Counting the bound states of a sech-type well on the line

A particle on the line has H = −d²/dx² + V with V = −sech²x − 4 sech⁴x − sech⁶x (ħ²/2m = 1). How many levels E₀ < E₁ < … lie below the continuum among even states? Also enclose the highest of them.

Bounds are rounded outwards (lower ones down, upper ones up). Gaps and percentages come from the rounded numbers as printed.

All levels below are those among even states. Put y = sech²x ∈ (0, 1], so that y′ = −2y tanh x, tanh²x = 1 − y and V = −y − 4y² − y³. The continuum starts at 0, which is also the min–max value of any level that doesn't exist.

The Pöschl–Teller potential V₀ = −6y has levels eₙ = −(2 − 2n)² for n < 1, and a continuum from 0. Since
  V − V₀ = 5y − 4y² − y³ = y(1 − y)(5 + y) ≥ 0
min–max gives E₁ ≥ 0. So there is at most one level among even states.

The state ψ = (sech x)^a has ⟨yⁿ⁺¹⟩/⟨yⁿ⟩ = 2(a + n)/(2a + 2n + 1), and kinetic energy a²/(2a + 1). So ⟨H⟩ = a²/(2a + 1) − 2a/(2a + 1) − 16a(a + 1)/((2a + 1)(2a + 3)) − 8a(a + 1)(a + 2)/((2a + 1)(2a + 3)(2a + 5)), which has a minimum near a = 2.32, and a = 5/2 gives E₀ ≤ 25/24 − 5/6 − 35/12 − 21/32 = −323/96 < −3.364. That is below 0, so the count among even states is exactly one.

For real W(x), integrating ‖ψ′ + Wψ‖² by parts gives H = A†A + U, with A = d/dx + W and U = V + W′ − W². As A†A ≥ 0, E₀ ≥ inf U, and a number lies under U if the difference can be written with no negative term. With W = ay tanh x, U = −(2a + 1)y + (−a² + 3a − 4)y² + (a² − 1)y³, and inf U is largest near a = 2.34. For W = (5y/2) tanh x,
  W′ = 15y²/2 − 5y and W² = 25y²/4 − 25y³/4
  U = −6y − 11y²/4 + 21y³/4
  U + 97/25 = 97/25 − 6y − 11y²/4 + 21y³/4 = (y − 4/5)²(49/20 + 21y/4) + (16/5)(y − 17/20)² ≥ 0
so E₀ ≥ −97/25 = −3.88.

So −3.880 ≤ E₀ ≤ −3.364, a gap of 15% of its binding energy. Numerically (uncertified) E₀ ≈ −3.3748. On the same scale the lower bound misses it by 15%, and the upper by 0.32%.